Bazley's bounds for two charged anyons with statistics parameter 2/5 in a trap

Two anyons in a plane gain the phase exp(iπα), α = 2/5, on exchange, and their wavefunction vanishes at contact. They have H = ½(p₁² + p₂² + r₁² + r₂²) + V in oscillator units, with V = 2/r at distance r. E is the lowest level with relative angular momentum α and an unexcited centre of mass.

Bounds are rounded outwards (lower ones down, upper ones up). Gaps and other percentages come from the printed numbers.

Write the state as f(r) times the free r^(2/5) exp(−r²/4). On f, H = 12/5 + K + V, and means ⟨…⟩ have the weight r^(9/5) exp(−r²/2). Here Krᵏ = k rᵏ − k(k + 4/5) rᵏ⁻², so Kr² = −28/5 + 2r². ⟨Krᵏ⟩ = 0 and ⟨r⟩ = μ = √2 Γ(19/10)/Γ(7/5) ≈ 1.532963 give ⟨r⁻¹⟩ = (5/9)μ, ⟨r²⟩ = 14/5, ⟨r³⟩ = (19/5)μ, ⟨r⁴⟩ = 336/25 and ⟨r⁵⟩ = (551/25)μ.

K has eigenfunctions f₀ = 1 and f₁ = 1 − (5/14)r², at 0 and 2, and ⟨f₁²⟩ = ⟨1 − (5/7)r² + (25/196)r⁴⟩ = 1 − 2 + 12/7 = 5/7. If P projects on the first n, Schwarz's inequality gives Bazley's V ≥ P(PV⁻¹P)⁻¹P. K plus this smaller operator is an n × n matrix with all other levels untouched, so its levels are lower bounds. V⁻¹ = r/2 needs
⟨f₀|r|f₀⟩ = ⟨r⟩ = μ
⟨f₀|r|f₁⟩ = ⟨r − (5/14)r³⟩ = μ − (19/14)μ = −(5/14)μ
⟨f₁|r|f₁⟩ = ⟨r − (5/7)r³ + (25/196)r⁵⟩ = μ − (19/7)μ + (551/196)μ = (215/196)μ.
Normalized, V⁻¹ ≈ [[0.7665, −0.3239], [−0.3239, 1.177]], which is inverted before rounding.
n = 1 gives the level 2/(μ) ≈ 1.305 < 2, so E − 12/5 ≥ 1.304.
For n = 2, inverting and adding K gives [[1.476, 0.406], [0.406, 2.961]], with lowest eigenvalue 2.2185 − √(0.7425² + 0.406²) ≈ 1.372 < 4, so E − 12/5 ≥ 1.372.

From above, ⟨1/r − (5/14)r⟩ = (5/9)μ − (5/14)μ = (25/126)μ and ⟨1/r − (5/7)r + (25/196)r³⟩ = (5/9)μ − (5/7)μ + (95/196)μ = (575/1764)μ give the Ritz matrix [[1.703, 0.720], [0.720, 3.399]], with lowest eigenvalue 2.551 − √(0.848² + 0.720²) ≈ 1.439. Here are the bounds on E − 12/5, with gaps relative to V's shift of this level, about 1.41.
n | lower | upper | gap
1 | 1.304 | 1.704 | 28%
2 | 1.372 | 1.439 | 4.8%
4 | 1.395 | 1.421 | 1.8%
8 | 1.405 | 1.417 | 0.85%
16 | 1.4097 | 1.4151 | 0.38%
32 | 1.4120 | 1.4146 | 0.18%
The last step divides the gap by 0.38/0.18 ≈ 2.1 ≈ 2^1.1, and 89% of the rest is the lower bound's, measured from the middle of the final enclosure. Even functions miss the cusp f′(0)/f(0) = 10/9. Inner projections and Rayleigh–Ritz on 6 powers of r, odd ones included (20 ms), give 1.4143093044 ≤ E − 12/5 ≤ 1.4143093099. Altogether 3.8143093044 ≤ E ≤ 3.8143093099.